Which operators carry a lower bound: two C–H σ bonds and one Ge–C π bond of germene with its C–H4 bond stretched to 1.40 Å

Germene (CH₄Ge, SMILES C=[GeH2]), with its C–H4 bond stretched from 1.08 to 1.40 Å. Bond lengths in Å: C–Ge 1.80; C–H3 1.08. We keep 6 electrons in 6 delocalized RHF/def2-SVP orbitals, named by their main parts, and freeze the other 36. Filled in the mean field: 1 = σ(C–H3) + σ(C–H4), 2 = σ(C–H3) − σ(C–H4), 3 = π(C–Ge). Empty: 4 = π*(C–Ge), 5 = σ*(C–H4), 6 = σ*(C–H3).

Let a_p and b_p remove an up and a down electron from orbital p, and E_pq = a_p†a_q + b_p†b_q. Then H = Σ h_pq E_pq + ½ Σ (pq|rs) (E_pq E_rs − δ_qr E_ps) is defined by these rounded integrals, with h_pq = h_qp and (pq|rs) = (qp|rs) = (rs|pq). Any others are set to zero. That can drop small repulsion integrals, apart from their mean field, which we add to h. With that and the rounding, this H is only a model of the active space. Energies are in millihartree.
h11 = −2841, h22 = −2459, h33 = −2009, h44 = −1764, h55 = −2019, h66 = −1907, h12 = −24, h15 = −199, h16 = −236, h25 = 285, h26 = −132, h34 = −512, h35 = 42, h45 = −12, h56 = −4
(11|11) = 631, (11|22) = 445, (11|33) = 352, (11|44) = 344, (11|55) = 441, (11|66) = 594, (22|22) = 506, (22|33) = 329, (22|44) = 316, (22|55) = 520, (22|66) = 418, (33|33) = 370, (33|44) = 356, (33|55) = 331, (33|66) = 352, (44|44) = 367, (44|55) = 323, (44|66) = 343, (55|55) = 586, (55|66) = 404, (66|66) = 635
(12|12) = 88, (13|13) = 24, (14|14) = 28, (15|15) = 49, (16|16) = 116, (23|23) = 12, (24|24) = 11, (25|25) = 130, (26|26) = 49, (34|34) = 111, (35|35) = 13, (36|36) = 13, (45|45) = 16, (46|46) = 15, (56|56) = 25
(11|12) = 70, (11|15) = 55, (11|16) = 33, (11|25) = −84, (11|34) = 136, (11|35) = −16, (11|56) = 33, (22|12) = −47, (22|15) = 20, (22|16) = 49, (22|26) = 27, (22|34) = 108, (22|45) = 12, (22|56) = −16, (33|15) = 31, (33|16) = 53, (33|25) = −64, (33|26) = 38, (33|34) = 59, (33|35) = −10, (33|56) = −10, (44|15) = 37, (44|16) = 59, (44|25) = −66, (44|26) = 37, (44|34) = 45, (55|12) = −73, (55|15) = 32, (55|16) = 79, (55|25) = 16, (55|26) = 31, (55|34) = 119, (55|36) = −11, (55|45) = 13, (55|56) = −16, (66|12) = 95, (66|15) = 37, (66|24) = −11, (66|25) = −105, (66|34) = 130, (66|35) = −18, (66|56) = 22
(12|15) = −11, (12|16) = −29, (12|25) = −40, (12|26) = −11, (12|56) = 10, (13|14) = 25, (13|36) = 11, (13|45) = 11, (13|46) = 14, (14|34) = 12, (14|35) = 10, (14|36) = 12, (14|45) = 14, (14|46) = 16, (15|16) = 34, (15|25) = −50, (15|34) = 27, (15|56) = 14, (16|25) = −19, (16|26) = 57, (16|34) = 37, (16|56) = −11, (23|24) = 10, (24|25) = 11, (25|26) = −25, (25|34) = −37, (25|35) = 12, (25|45) = 10, (26|34) = 18, (26|56) = −24, (35|45) = 13, (36|46) = 13

E₀ is the lowest energy of this finite-basis H for 6 electrons with total spin 0. ⟨H⟩ is linear in the moments γ_pq = ⟨E_pq⟩ and Γ(pq|rs) = ⟨E_pq E_rs⟩ − δ_qr γ_ps, the spin-free one- and two-electron reduced density matrices (RDMs). As H is real, we can take the state to be real, with γ_pq = γ_qp and Γ(pq|rs) = Γ(rs|pq) = Γ(qp|sr). Minimizing ⟨H⟩ over all values of the moments that meet a chosen set of necessary conditions is a semidefinite program, and gives a lower bound (the variational 2-RDM method, or bootstrap).

Our operators are the excitations E_pq, the triplet excitations M_pq = √6 b_p†a_q, the singlet pairs S_pq = b_q a_p + b_p a_q, the triplet pairs T_pq = √6 a_q a_p, the hole pairs S† and T†, and c_p = √2 a_p and c†. The square roots only clear fractions. Averaging a state over all directions of its spin leaves γ and Γ unchanged, so we always do so, for trial states too. Then γ and Γ determine the averages of our operators' products. Normal ordering gives
⟨E_pq†E_rs⟩ = δ_pr γ_qs + Γ(qp|rs)
⟨M_pq†M_rs⟩ = 3δ_pr γ_qs − Γ(qp|rs) − 2Γ(qs|rp)
⟨S_pq†S_rs⟩ = Γ(pr|qs) + Γ(ps|qr)
For holes, add 2δ_pq w_rs + 2δ_rs w_pq − δ_ps w_rq − δ_rq w_ps to each Γ(pq|rs), where w = δ − γ.

The N-representability conditions that we impose are:
- Sum rules, two for the number of electrons and one for the total spin: R = Σ γ_pp − 6, R_pq = Σ_r Γ(pq|rr) − 5γ_pq and V_pq = Σ_r Γ(pr|rq) + γ_pq are zero.
- Box bounds: 0 ≤ γ_pp ≤ 2, 0 ≤ Γ(pp|qq) ≤ 4, and any other γ is within ±1 and Γ within ±2.
- ⟨A†A⟩ ≥ 0 for each single operator A above.
- The square O†O has ⟨O†O⟩ ≥ 0 for every real combination O of the operators in a chosen basis, so that their moment matrix ⟨A†B⟩ is positive semidefinite. It has a block for each type of operator, and the constant 1 counts as type E. Complete blocks give the P (S, T), Q (S†, T†) and G (E, M) conditions.

This H is small enough to diagonalize, so we do that first. To make a trial state, we take the main kets of the exact lowest state, and optimize and round their amplitudes. This trial state, which we don't normalize, gives an upper bound. In its kets, pq creates the singlet pair a_p†b_q† + a_q†b_p†, and pp creates a_p†b_p†.
ψ = 200|11 22 33⟩ − 49|11 22 44⟩ − 24|11 33 55⟩ − 12|22 33 66⟩ − 9|12 33 55⟩ + 7|12 33 66⟩ − 6|11 33 66⟩ + 6|11 44 55⟩ − 6|22 33 55⟩ + 5|11 25 34⟩ + 4|11 33 56⟩ + 4|13 22 45⟩ − 4|22 33 56⟩ + 3|13 22 46⟩ − 3|22 33 44⟩ + 3|22 44 66⟩ + 2|11 23 55⟩ − 2|11 26 34⟩ − 2|11 33 45⟩ + 2|12 44 55⟩ − 2|12 44 66⟩ + 2|13 22 44⟩ + 2|22 44 55⟩ + 2|33 55 66⟩ − |11 44 56⟩ − |12 33 56⟩ − |16 22 34⟩ + |22 44 56⟩
Its energy is U ≈ −8927.519, and its correlation energy, counted from its first ket, is 73. The orbitals hold 1.98, 1.96, 1.88, 0.12, 0.04 and 0.02 electrons. By the gap we mean U minus the lower bound, and by a gain or loss a rise or fall of the lower bound. We also use E₀ to judge our progress and decide when to stop.

We start with all 157 operators in the basis. The bound is then −8935.26, and the gap is 7.74. Adding the T1 and T2 conditions as well, ⟨O†O + OO†⟩ ≥ 0 for every cubic O, would leave 1.230. The question is which of our operators the bound needs, if we let the gap grow to a limit of about 43. Choices are made before rounding, and ties or very near ties are broken arbitrarily. Gains, losses and computed bounds follow from the rounded gaps, so a very small gain or loss shows as zero. Moments, matrix entries, weights and other diagnostics are each rounded from unrounded values, so they can disagree in the last digits, or show as zero when small. Numbers are computed in floating point unless they are called proved. Proved bounds are rounded outwards, and the windows between them come from the printed numbers, as do percentages. By the minimizer we mean the optimal moments, taken near their analytic centre if they aren't unique.

Leaving aside the smallest blocks:
block | operators | gap without it | gap with no other block
E | 37 | 140.7 | 75.9
M | 36 | 14.55 | 947
S | 21 | 10.19 | 2916
S† | 21 | 10.88 | 2596
T | 15 | 7.84 | 10697
T† | 15 | 7.84 | 10659

The dual solution is a certificate: it writes ⟨H⟩ as the bound plus nonnegative terms, such as weighted squares. A term's slack is its value in ψ, so the slacks add up to the gap and show where the bound, or ψ, falls short. In a tight certificate, an operator's square can therefore have a large weight only if the operator nearly annihilates ψ. A certificate's split into squares isn't unique, so squares that we quote in different places can come from different splits.

These are some of the certificate's main squares:
weight | operator | slack
267 | E55 + 0.83 E22 − 0.6 E12 − 3.22 + … | 0.7
249 | E16 + 0.48 E26 + 0.25 E15 + 0.16 E34 + … | 0.6
206 | E25 − 0.37 E15 + 0.16 E12 + 0.26 + … | 0.4
106 | E34 − 0.66 E44 − 0.63 E33 + 1.38 + … | 0.4
74 | M16 + 0.5 M26 + 0.27 M15 − 0.25 M44 + … | 0.4
16 | M34 + 0.41 M44 − 0.26 M43 + 0.2 M15 + … | 0.2
The sum E22 + E55 counts the electrons in σ(C–H3) − σ(C–H4) and σ*(C–H4) together, and that number fluctuates much less than its parts: its variance is 0.017 in ψ, against 0.080 for E55 alone.
Since E16 takes an electron from the nearly empty σ*(C–H3), it nearly annihilates ψ, and its square averages to only 0.012 there.
Since E25 puts an electron into the nearly full σ(C–H3) − σ(C–H4), it nearly annihilates ψ, and its square averages to only 0.038 there.

Losses from leaving out sum rules instead: the R_pp → 0.00; the other R_pq → 0.00; the spin rules → 0.38; all but R → 0.42.

We first remove the whole of blocks T†, c and c†, which leaves a gap of 7.84. We then try removing each operator in turn, and drop E66, M24, M42, M63, M66, S14, S24, S36, S14†, S23†, S24†, S35†, S36†, T12, T13, T14, T23, T24, T35, T36, T45, T46 and T56, which add little. That leaves a gap of 8.05. From here we remove one operator at a time. Removing an operator is like adding an infinite ε to its diagonal entry in the moment matrix. As ε grows, the bound falls at the rate Z, the operator's diagonal entry in the certificate's Gram matrix. But Z shrinks as other operators take over, at first over the range r = −Z/(dZ/dε). So Zr is a rough guide to the loss. It is usually too low, and far too low if the others can't take over fully. One extra solve gives Z and r for every operator, from the interior-point solver's Hessian on the central path at a barrier weight of gap/200. The first time, we try every removal by solving again. After that we try the four with the least Zr, five at random, and those that lost least when last tried. We take the one that loses least, and the tables show it with a random sample of the others that we tried.

Next we remove these, with the gap after each: M64 → 8.07; S56† → 8.10; S25 → 8.13; M32 → 8.17; S35 → 8.20; S56 → 8.23; S15 → 8.26; S16 → 8.29; S46† → 8.32; M31 → 8.37; S26 → 8.42; S23 → 8.47; M56 → 8.52; S12 → 8.57; M54 → 8.62; M45 → 8.67; S12† → 8.74; S45† → 8.82.

With 89 operators left, the gap is 8.82. We try 10 removals, and show 7.
operator | Z | r | Zr | loss
E12 | 108 | 0.041 | 4.4 | 3.47
E32 | 0.92 | 0.088 | 0.081 | 0.16
E61 | 3.3 | 1.3 | 4.3 | 7.40
E63 | 0.078 | 1.2 | 0.094 | 0.10
M14 | 2.7 | 0.034 | 0.092 | 0.09
S25† | 11 | 0.012 | 0.13 | 0.19
T25 | 17 | 0.019 | 0.32 | 0.44
We remove M14, which moves an electron from π*(C–Ge) to σ(C–H3) + σ(C–H4) and flips its spin.
The new minimizer has γ14 = −0.007 (0.000 in ψ; coefficient 0 in ⟨H⟩) and γ11 = 1.971 (1.980 in ψ). For A = M11, B = M22, C = M14 and D = M41,
⟨A†A⟩ = 3γ11 − 3Γ(11|11) = 0.0261
⟨A†B⟩ = −Γ(11|22) − 2Γ(12|21) = −0.0204, ⟨B†B⟩ = 3γ22 − 3Γ(22|22) = 0.0201
⟨A†C⟩ = 3γ14 − 3Γ(11|14) = −0.0112, ⟨B†C⟩ = −2Γ(12|24) − Γ(14|22) = −0.0046, ⟨C†C⟩ = 3γ44 − 2Γ(11|44) − Γ(14|41) = 0.033
⟨A†D⟩ = −3Γ(11|14) = 0.009, ⟨B†D⟩ = −2Γ(12|24) − Γ(14|22) = −0.005, ⟨C†D⟩ = −3Γ(14|14) = 0.276, ⟨D†D⟩ = 3γ11 − 2Γ(11|44) − Γ(14|41) = 5.57
So O = A + B + 0.7C − 0.04D has ⟨O†O⟩ = −0.0074, against 0.026 in ψ.

Next we remove M53, which leaves a gap of 9.00.

With 87 operators left, the gap is 9.00. We try 10 removals, and show 8.
operator | Z | r | Zr | loss
E32 | 0.85 | 0.089 | 0.076 | 0.17
E44 | 171 | 0.034 | 5.8 | 14.45
E63 | 0.082 | 1.2 | 0.10 | 0.10
M12 | 2.3 | 0.045 | 0.10 | 0.13
M36 | 3.6 | 0.033 | 0.12 | 0.21
S13 | 0.25 | 0.78 | 0.20 | 0.26
S22 | 0.45 | 1.5 | 0.68 | 1.28
S66 | 13 | 0.055 | 0.72 | 1.74
We remove E63, which moves an electron from π(C–Ge) to σ*(C–H3).

With 86 operators left, the gap is 9.10. We try 13 removals, and show 8.
operator | Z | r | Zr | loss
E32 | 0.86 | 0.091 | 0.078 | 0.18
E36 | 31 | 0.021 | 0.65 | 0.99
M13 | 2.1 | 0.077 | 0.16 | 0.20
M36 | 3.7 | 0.033 | 0.12 | 0.23
M44 | 8.7 | 0.014 | 0.12 | 0.12
M55 | 20 | 0.020 | 0.40 | 0.62
S26† | 6.5 | 0.022 | 0.14 | 0.16
T34 | 10 | 0.019 | 0.19 | 0.23
We remove M44, which flips the spin in π*(C–Ge). That makes E11 matter more: its loss rises from 1.33 to 2.09.

Next we remove these, with the gap after each: M12 → 9.34; S26† → 9.49; M41 → 9.65; E32 → 9.82; M21 → 9.97; M65 → 10.15.

With 79 operators left, the gap is 10.15. We try 10 removals, and show 6.
operator | Z | r | Zr | loss
M11 | 10 | 0.024 | 0.24 | 0.33
M13 | 2.2 | 0.068 | 0.15 | 0.25
M23 | 2.1 | 0.12 | 0.25 | 0.43
M36 | 2.0 | 0.047 | 0.094 | 0.20
S13† | 4.1 | 0.032 | 0.13 | 0.19
S25† | 9.4 | 0.015 | 0.14 | 0.27
We remove S13†, which puts a singlet pair into σ(C–H3) + σ(C–H4) and π(C–Ge).
The new minimizer has Γ(14|34) = −0.06 (−0.02 in ψ; coefficient 24 in ⟨H⟩, counting every term with this moment) and Γ(33|33) = 1.865 (1.876 in ψ). For A = S13†, B = S33† and C = S44†,
⟨A†A⟩ = 2 − γ11 − γ33 + Γ(11|33) + Γ(13|31) = 0.017
⟨A†B⟩ = −2γ13 + 2Γ(13|33) = 0.002, ⟨B†B⟩ = 4 − 4γ33 + 2Γ(33|33) = 0.238
⟨A†C⟩ = 2Γ(14|34) = −0.118, ⟨B†C⟩ = 2Γ(34|34) = −0.922, ⟨C†C⟩ = 4 − 4γ44 + 2Γ(44|44) = 3.75
So O = A + B + 0.3C has ⟨O†O⟩ = −0.028, against 0.014 in ψ.

With 78 operators left, the gap is 10.34. We try 12 removals, and show 8.
operator | Z | r | Zr | loss
E13 | 45 | 0.044 | 2.0 | 1.98
E46 | 33 | 0.023 | 0.76 | 2.30
M13 | 2.1 | 0.066 | 0.14 | 0.29
M36 | 2.0 | 0.044 | 0.088 | 0.17
M46 | 2.5 | 0.071 | 0.18 | 0.42
S25† | 8.4 | 0.017 | 0.14 | 0.30
S34† | 15 | 0.023 | 0.35 | 2.66
T34 | 11 | 0.022 | 0.24 | 0.44
We remove M36, which moves an electron from σ*(C–H3) to π(C–Ge) and flips its spin.
The new minimizer has Γ(16|36) = 0.05 (0.00 in ψ; coefficient 0 in ⟨H⟩) and Γ(16|16) = −0.148 (−0.118 in ψ; coefficient 116 in ⟨H⟩). For A = M16, B = M36, C = M61 and D = M62,
⟨A†A⟩ = 3γ66 − 2Γ(11|66) − Γ(16|61) = 0.0578
⟨A†B⟩ = −2Γ(13|66) − Γ(16|63) = 0.0143, ⟨B†B⟩ = 3γ66 − 2Γ(33|66) − Γ(36|63) = 0.035
⟨A†C⟩ = −3Γ(16|16) = 0.445, ⟨B†C⟩ = −3Γ(16|36) = −0.148, ⟨C†C⟩ = 3γ11 − 2Γ(11|66) − Γ(16|61) = 5.90
⟨A†D⟩ = −3Γ(16|26) = 0.284, ⟨B†D⟩ = −3Γ(26|36) = −0.05, ⟨C†D⟩ = 3γ12 − 2Γ(12|66) − Γ(16|62) = 0.05, ⟨D†D⟩ = 3γ22 − 2Γ(22|66) − Γ(26|62) = 5.83
So O = A − 0.7B − 0.1C − 0.05D has ⟨O†O⟩ = −0.013, against 0.017 in ψ.

Next we remove these, with the gap after each: M13 → 10.74; S25† → 11.07; T34 → 11.39.

With 74 operators left, the gap is 11.39. We try 9 removals, and show 6.
operator | Z | r | Zr | loss
E24 | 7.7 | 0.028 | 0.22 | 3.54
E56 | 49 | 0.038 | 1.9 | 6.24
M11 | 13 | 0.024 | 0.31 | 0.33
M15 | 17 | 0.086 | 1.5 | 4.04
M46 | 2.8 | 0.074 | 0.21 | 0.37
M61 | 0.89 | 4.3 | 3.8 | 6.30
We remove M11, which flips the spin in σ(C–H3) + σ(C–H4).
The new minimizer has Γ(13|31) = −1.848 (−1.860 in ψ; coefficient 24 in ⟨H⟩) and γ11 = 1.969 (1.980 in ψ). For A = M11, B = M22 and C = M33,
⟨A†A⟩ = 3γ11 − 3Γ(11|11) = 0.029
⟨A†B⟩ = −Γ(11|22) − 2Γ(12|21) = −0.027, ⟨B†B⟩ = 3γ22 − 3Γ(22|22) = 0.017
⟨A†C⟩ = −Γ(11|33) − 2Γ(13|31) = −0.025, ⟨B†C⟩ = −Γ(22|33) − 2Γ(23|32) = −0.007, ⟨C†C⟩ = 3γ33 − 3Γ(33|33) = 0.030
So O = A + B + 0.7C has ⟨O†O⟩ = −0.038, against 0.013 in ψ.

Next we remove these, with the gap after each: M33 → 11.95; M46 → 12.27; M23 → 12.66; S46 → 13.13.

With 69 operators left, the gap is 13.13. We try 10 removals, and show 8.
operator | Z | r | Zr | loss
E12 | 97 | 0.059 | 5.7 | 19.2
M35 | 2.3 | 0.13 | 0.30 | 0.44
M61 | 0.86 | 4.3 | 3.7 | 5.90
S13 | 0.27 | 1.5 | 0.41 | 0.41
S45 | 5.7 | 0.049 | 0.28 | 0.40
S33† | 11 | 0.032 | 0.35 | 10.75
T16 | 30 | 0.030 | 0.90 | 1.31
T26 | 18 | 0.049 | 0.88 | 1.38
We remove S45, which takes a singlet pair from π*(C–Ge) and σ*(C–H4).
The new minimizer has Γ(45|55) = −0.019 (0.002 in ψ; coefficient 26 in ⟨H⟩), Γ(24|25) = −0.09 (−0.02 in ψ; coefficient 22 in ⟨H⟩), Γ(45|54) = −0.035 (−0.002 in ψ; coefficient 16 in ⟨H⟩), Γ(22|22) = 1.94, Γ(25|25) = −0.26, Γ(44|55) = 0.065 and Γ(55|55) = 0.045. For O = S45 + S55 + 0.2 S22,
⟨O†O⟩ = [Γ(44|55) + Γ(45|54)] + 2Γ(55|55) + 0.08Γ(22|22) + 4Γ(45|55) + 0.8Γ(24|25) + 0.8Γ(25|25) = 0.030 + 0.090 + 0.155 − 0.076 − 0.072 − 0.208 = −0.081, against 0.044 in ψ.

Next we remove these, with the gap after each: S13 → 13.85; E23 → 14.18; S34 → 14.77; S15† → 15.28; S16† → 15.38; T15 → 15.96; T25 → 16.27; T16 → 16.60; T26 → 16.60.

With 59 operators left, the gap is 16.60. We try 10 removals, and show 6.
operator | Z | r | Zr | loss
E13 | 52 | 0.062 | 3.2 | 51.0
E44 | 223 | 0.11 | 25 | 555
M35 | 2.8 | 0.16 | 0.45 | 0.76
S11 | 0.32 | 1.7 | 0.54 | 0.84
S55 | 10 | 0.032 | 0.32 | 0.70
S33† | 8.2 | 0.044 | 0.36 | 11.20
We remove S55, which takes a singlet pair from σ*(C–H4).
The new minimizer has Γ(35|35) = −0.139 (0.00 in ψ; coefficient 13 in ⟨H⟩), Γ(22|22) = 1.95, Γ(23|23) = 0.04, Γ(24|24) = −0.063, Γ(25|25) = −0.265, Γ(33|33) = 1.87, Γ(34|34) = −0.472, Γ(44|44) = 0.128, Γ(45|45) = 0.012 and Γ(55|55) = 0.048. For O = S55 + 0.9 S44 + 0.3 S33 + 0.2 S22,
⟨O†O⟩ = 2Γ(55|55) + 1.62Γ(44|44) + 0.18Γ(33|33) + 0.08Γ(22|22) + 3.6Γ(45|45) + 1.2Γ(35|35) + 0.8Γ(25|25) + 1.08Γ(34|34) + 0.72Γ(24|24) + 0.24Γ(23|23) = 0.796 (diagonal) − 0.881 (cross terms) = −0.085, against 0.073 in ψ.

Next we remove these, with the gap after each: S22 → 17.45; S11 → 17.70; S33 → 17.82; S44 → 17.82; S66 → 17.82.

With 53 operators left, the gap is 17.82. We try 11 removals, and show 6.
operator | Z | r | Zr | loss
E12 | 113 | 0.10 | 11 | 48.2
E53 | 0.79 | 2.5 | 2.0 | 4.16
E65 | 14 | 0.061 | 0.85 | 41.0
M35 | 2.8 | 0.15 | 0.42 | 0.76
M55 | 10 | 0.085 | 0.85 | 1.05
S34† | 10 | 0.032 | 0.32 | 41.2
We remove M35, which moves an electron from σ*(C–H4) to π(C–Ge) and flips its spin.
The new minimizer has Γ(23|52) = −0.06 (0.00 in ψ; coefficient 0 in ⟨H⟩) and Γ(35|55) = −0.032 (0.000 in ψ; coefficient 0 in ⟨H⟩). For A = M55, B = M22 and C = M35,
⟨A†A⟩ = 3γ55 − 3Γ(55|55) = 0.02
⟨A†B⟩ = −Γ(22|55) − 2Γ(25|52) = −0.01, ⟨B†B⟩ = 3γ22 − 3Γ(22|22) = 0.01
⟨A†C⟩ = −3Γ(35|55) = 0.10, ⟨B†C⟩ = −Γ(22|35) − 2Γ(23|52) = 0.06, ⟨C†C⟩ = 3γ55 − 2Γ(33|55) − Γ(35|53) = 0.11
So O = A + 0.8B − 0.8C has ⟨O†O⟩ = −0.16, against 0.032 in ψ.

With 52 operators left, the gap is 18.58. We try 10 removals, and show 7.
operator | Z | r | Zr | loss
1 | 4204 | 0.0050 | 21 | 315
E35 | 34 | 0.12 | 4.1 | 56.2
E51 | 2.3 | 1.7 | 3.9 | 7.17
M22 | 14 | 0.039 | 0.55 | 0.62
M34 | 9.2 | 0.082 | 0.75 | 2.97
M55 | 5.1 | 0.052 | 0.27 | 0.35
S44† | 2.4 | 1.1 | 2.6 | 7.80
We remove M55, which flips the spin in σ*(C–H4).
The new minimizer has Γ(55|55) = 0.057 (0.038 in ψ) and γ22 = 1.949 (1.959 in ψ). For A = M55 and B = M22,
⟨A†A⟩ = 3γ55 − 3Γ(55|55) = 0
⟨A†B⟩ = −Γ(22|55) − 2Γ(25|52) = −0.016, ⟨B†B⟩ = 3γ22 − 3Γ(22|22) = 0.002
So O = A + 0.9B has ⟨O†O⟩ = −0.027, against 0.027 in ψ.

Next we remove M22, which leaves a gap of 19.23.

With 50 operators left, the gap is 19.23. We try 10 removals, and show 8.
operator | Z | r | Zr | loss
E21 | 38 | 0.054 | 2.1 | 33.8
E31 | 5.8 | 0.093 | 0.54 | 1.90
E36 | 54 | 0.078 | 4.2 | 150.8
E41 | 0.93 | 1.7 | 1.6 | 2.38
M51 | 0.35 | 4.0 | 1.4 | 2.28
S11† | 21 | 0.074 | 1.6 | 4.48
S22† | 16 | 0.036 | 0.58 | 66.5
S34† | 10 | 0.031 | 0.31 | 41.1
We remove E31, which moves an electron from σ(C–H3) + σ(C–H4) to π(C–Ge).
The new minimizer has Γ(12|31) = −0.79 (0.00 in ψ; coefficient 0 in ⟨H⟩), γ11 = 1.96, Γ(12|21) = −1.92 and Γ(13|31) = −1.84. For O = E21 + E31,
⟨O†O⟩ = [γ11 + Γ(12|21)] + [γ11 + Γ(13|31)] + 2Γ(12|31) = 0.04 + 0.12 − 1.58 = −1.42, against 0.17 in ψ.

Next we remove M51, which leaves a gap of 23.33.

With 48 operators left, the gap is 23.33. We try 12 removals, and show 6.
operator | Z | r | Zr | loss
1 | 3890 | 0.0056 | 22 | 664
E26 | 117 | 0.094 | 11 | 108.1
E64 | 9.1 | 0.21 | 1.9 | 20.4
M15 | 12 | 0.18 | 2.2 | 5.07
M34 | 7.6 | 0.089 | 0.68 | 2.88
M62 | 0.44 | 4.1 | 1.8 | 2.81
We remove M62, which moves an electron from σ(C–H3) − σ(C–H4) to σ*(C–H3) and flips its spin. That makes E62 matter more: its loss rises from 6.09 to 14.0.
The new minimizer has Γ(16|26) = −0.15 (−0.07 in ψ; coefficient 114 in ⟨H⟩) and Γ(26|26) = −0.14 (−0.06 in ψ; coefficient 49 in ⟨H⟩). For A = M16, B = M26, C = M62 and D = M61,
⟨A†A⟩ = 3γ66 − 2Γ(11|66) − Γ(16|61) = 0.066
⟨A†B⟩ = −2Γ(12|66) − Γ(16|62) = 0.019, ⟨B†B⟩ = 3γ66 − 2Γ(22|66) − Γ(26|62) = 0.071
⟨A†C⟩ = −3Γ(16|26) = 0.44, ⟨B†C⟩ = −3Γ(26|26) = 0.41, ⟨C†C⟩ = 3γ22 − 2Γ(22|66) − Γ(26|62) = 5.83
⟨A†D⟩ = −3Γ(16|16) = 0.51, ⟨B†D⟩ = −3Γ(16|26) = 0.44, ⟨C†D⟩ = 3γ12 − 2Γ(12|66) − Γ(16|62) = 0.04, ⟨D†D⟩ = 3γ11 − 2Γ(11|66) − Γ(16|61) = 5.86
So O = A + 0.8B − 0.13C − 0.1D has ⟨O†O⟩ = −0.072, against 0.037 in ψ.

With 47 operators left, the gap is 26.14. We try 11 removals, and show 8.
operator | Z | r | Zr | loss
E44 | 212 | 0.18 | 38 | 895
E45 | 15 | 0.073 | 1.1 | 72.0
E52 | 8.7 | 1.7 | 15 | 28.5
E53 | 0.76 | 1.9 | 1.4 | 3.75
E62 | 4.1 | 2.3 | 9.4 | 14.0
M34 | 7.3 | 0.094 | 0.69 | 1.82
M43 | 0.91 | 1.3 | 1.2 | 3.51
S34† | 11 | 0.049 | 0.54 | 49.9
We remove M34, which moves an electron from π*(C–Ge) to π(C–Ge) and flips its spin.
The new minimizer has Γ(23|45) = 1.12 (0.02 in ψ; coefficient 0 in ⟨H⟩), γ44 = 0.12, γ55 = 0.06, Γ(22|55) = 0.03, Γ(25|43) = −0.04, Γ(25|52) = 0.00, Γ(33|44) = 0.01 and Γ(34|43) = 0.01. For O = M25 + M34,
⟨O†O⟩ = [3γ55 − 2Γ(22|55) − Γ(25|52)] + [3γ44 − 2Γ(33|44) − Γ(34|43)] − 2[2Γ(23|45) + Γ(25|43)] = 0.12 + 0.33 − 4.40 = −3.95, against 0.43 in ψ.

Next we remove these, with the gap after each: M43 → 29.66; E53 → 33.3.

With 44 operators left, the gap is 33.3. We try 15 removals, and show 6.
operator | Z | r | Zr | loss
E12 | 121 | 0.15 | 18 | 49.6
E41 | 3.8 | 5.8 | 22 | 86.8
E42 | 0.64 | 3.6 | 2.3 | 3.7
E45 | 15 | 0.088 | 1.3 | 86.4
E65 | 11 | 0.086 | 0.95 | 37.5
S55† | 1.3 | 2.1 | 2.7 | 28.6
We remove E42, which moves an electron from σ(C–H3) − σ(C–H4) to π*(C–Ge).

Next we remove M25, which leaves a gap of 41.8.

Every removal that we try now would take the gap past our limit, so we stop. A check of all the removals shows that the cheapest, of M52, would raise it to 44.2. We end with these 42 operators, for which the bound is −8969.3 and the gap is 41.8:
Block E: all but E23, E31, E32, E42, E53, E63 and E66
Block M: M15, M16, M26, M52, M61
Block S†: S11†, S22†, S33†, S34†, S44†, S55†, S66†

Losses don't add. Two operators that can stand in for each other lose more together than the sum, and two that need each other lose less. We try a random 40 of the 626 pairs that share an orbital or a block. These are the three that lose most relative to the sum, the two that lose least, and three more at random:
A | B | without A | without B | without both
E12 | E15 | 56.8 | 189.6 | 333
E14 | E36 | 198.0 | 197.7 | 342
E16 | E21 | 197.0 | 48.7 | 372
E21 | E62 | 48.7 | 12.7 | 139.3
E24 | E56 | 87.4 | 50.5 | 137.9
E43 | S33† | 72.3 | 134.9 | 348
E56 | E61 | 50.5 | 19.5 | 107.8
M15 | M16 | 3.7 | 6.1 | 8.7

The sum-of-squares certificate for the conditions that we chose, rounded to rational numbers and verified in exact arithmetic, proves E₀ ≥ −8969.4. These are some of its main squares:
weight | operator | slack
260 | E55 + 0.83 E22 − 0.68 E12 − 3.46 + … | 2.2
226 | E16 + 0.29 E26 + 0.27 E15 − 0.21 E25 + … | 4.3
173 | E25 + 0.22 E12 + 0.2 E52 + 0.47 + … | 2.6
127 | E34 − 0.65 E44 − 0.61 E33 + 1.3 + … | 1.2
46 | S22† + 0.59 S11† + 0.21 S55† + 0.12 S66† + … | 1.7
34 | S33† + 0.25 S44† + 0.18 S34† + 0.12 S11† + … | 1.6
The sum E22 + E55 counts the electrons in σ(C–H3) − σ(C–H4) and σ*(C–H4) together, and that number fluctuates much less than its parts: its variance is 0.017 in ψ, against 0.071 for E22 alone.

With the trial state, we have proved −8969.4 ≤ E₀ ≤ −8927.5, a window of 41.9, or 57% of ψ's correlation energy. Our earlier diagonalization gave E₀ ≈ −8928.6, so the lower bound is off by 40.8 and the upper by 1.1.